Partition function of an Ising spin glass on a small-world ring

Spins σ = ±1 on sites a to i have H = −ΣJσσ′ over 15 bonds.
J = 1: ah, cd, eg, ei, gh, hi
J = −1: ad, bc, de, ef, fg
J = 3: ab, cf
J = −3: ai, cg
Bound ln Z at kT = 3.

Bounds are rounded outwards (lower ones down, upper ones up), and the gaps between them come from the printed numbers.

As a trial state, keep only the tree ab, ad, ai, cd, cf, cg, eg, gh. Correlations multiply along it, with t₁ = tanh(1/3) = 0.3215 and t₃ = tanh(1) = 0.7616, so the other bonds' J⟨σσ⟩ are: ah via dcg, t₁³t₃; bc via ad, t₁²t₃; de via cg, t₁²t₃; ef via gc, t₁t₃²; ei via gcda, −t₁³t₃²; fg via c, t₃²; hi via gcda, −t₁³t₃². Gibbs–Bogoliubov adds (t₃² + 2t₁²t₃ + t₁t₃² + t₁³t₃ − 2t₁³t₃²)/T to 9 ln 2 + 4 ln cosh(1) + 4 ln cosh(1/3), so ln Z ≥ 8.495. Retuning the tree's correlations gives 8.618, with eg moving most, to 0.62.

If a random tree contains each bond with probability ρ, then H is the mean of tree models with couplings J/ρ, and convexity bounds ln Z from above. With the two trees
ab, ai, cf, cg, de, eg, ei, gh
ad, ah, bc, cd, cf, ef, fg, hi
equally likely, ln Z ≤ 9 ln 2 + (3/2) ln cosh(2) + (11/2) ln cosh(2/3) + ln cosh(1) ≤ 9.801. Weighting all spanning trees by Π|J| makes ρ = |J| times the effective resistance: it runs from about 0.32 on fg to about 0.84 on ab. The unrounded values give 9.632.

Any n sites can hold Σρ ≤ n − 1, and within that limit the best ρ evens out |J|/ρ. Taking the densest part each time, and then contracting it, gives cf, cg, fg, with Σ|J| = 7 for two tree bonds; then ab, ai, with Σ|J| = 6 for two tree bonds; then the rest, with Σ|J| = 10 for four tree bonds. So ln Z ≤ 9 ln 2 + 2 ln cosh(7/6) + 2 ln cosh(1) + 4 ln cosh(5/6) ≤ 9.491, whatever the signs.

Splitting Z by the relative signs of some spins merges them into one, which feels the sum of their fields. Each line bounds one branch's ln Z with its own best ρ, after any constant ΣJσσ′/T among the merged spins.
a = i: field 3b − d + e + 2h; −1 + 8 ln 2 + 2 ln cosh(7/6) + ln cosh(1) + 4 ln cosh(5/6) ≤ 7.3639
a = −i: field 3b − d − e; 1 + 8 ln 2 + 2 ln cosh(7/6) + ln cosh(1) + 3 ln cosh(7/9) + ln cosh(1/3) ≤ 8.9941
a = i = d: field 3b + c + 2h; −4/3 + 7 ln 2 + 2 ln cosh(7/6) + ln cosh(1) + 2 ln cosh(5/6) + ln cosh(2/3) ≤ 5.919
a = i = −d: field 3b − c + 2e + 2h; −2/3 + 7 ln 2 + 2 ln cosh(7/6) + 4 ln cosh(1) ≤ 7.053
a = −i = d: field 3b + c − 2e; 2/3 + 7 ln 2 + 2 ln cosh(7/6) + 3 ln cosh(1) + ln cosh(1/3) ≤ 8.007
a = −i = −d: field 3b − c; 4/3 + 7 ln 2 + 2 ln cosh(7/6) + ln cosh(1) + 2 ln cosh(2/3) + ln cosh(1/3) ≤ 8.221
a = i = d = b: field 2h; −1/3 + 6 ln 2 + 2 ln cosh(7/6) + 2 ln cosh(2/3) + ln cosh(1/3) ≤ 5.4273
a = i = d = −b: field 2c + 2h; −7/3 + 6 ln 2 + 2 ln cosh(7/6) + 2 ln cosh(5/6) + ln cosh(2/3) ≤ 3.7916
a = i = −d = b: field −2c + 2e + 2h; 1/3 + 6 ln 2 + 2 ln cosh(7/6) + 3 ln cosh(1) ≤ 6.9258
a = i = −d = −b: field 2e + 2h; −5/3 + 6 ln 2 + 2 ln cosh(7/6) + 3 ln cosh(7/9) ≤ 4.4528
a = −i = d = b: field −2e; 5/3 + 6 ln 2 + 2 ln cosh(7/6) + 2 ln cosh(2/3) + ln cosh(1/3) ≤ 7.4273
a = −i = d = −b: field 2c − 2e; −1/3 + 6 ln 2 + 2 ln cosh(7/6) + 2 ln cosh(1) + ln cosh(1/3) ≤ 5.8799
a = −i = −d = b: field −2c; 7/3 + 6 ln 2 + 2 ln cosh(7/6) + 2 ln cosh(2/3) + ln cosh(1/3) ≤ 8.0939
a = −i = −d = −b: field 0; 1/3 + 6 ln 2 + 2 ln cosh(7/6) + ln cosh(2/3) + ln cosh(1/3) ≤ 5.8865
The table sums Z over these branches and those of further splits, giving each its own retuned tree for the lower bound. The spins are picked greedily for the upper bound, in an untimed search. Gaps are relative to ln Z − 9 ln 2, which by enumeration is 2.535.
spins merged | ln Z ≥ | ln Z ≤ | gap | time
ai | 8.667 | 9.173 | 20% | 0.08 s
aid | 8.725 | 9.018 | 12% | 0.1 s
aidb | 8.742 | 8.861 | 4.7% | 0.2 s
aidbg | 8.753 | 8.844 | 3.6% | 0.4 s
aidbgf | 8.773 | 8.774 | 0.039% | 0.05 s

Of three rings of 3 bonds, ahi is frustrated; of six rings of 4 bonds, adei is frustrated. Enumeration gives the levels −19 (×2), −17 (×6), −15 (×6), −13 (×10), … and ln Z = 8.773. Bethe's choice ρ = 1 gives 8.574, which the bounds already show to be too low. At other temperatures, without branching, ln Z is bounded as follows.
T | tree ≥ | exact | reweighted ≤
12 | 6.38 | 6.40 | 6.48
6 | 6.82 | 6.91 | 7.14
3/2 | 14.00 | 14.13 | 16.23
3/4 | 26.19 | 26.23 | 31.37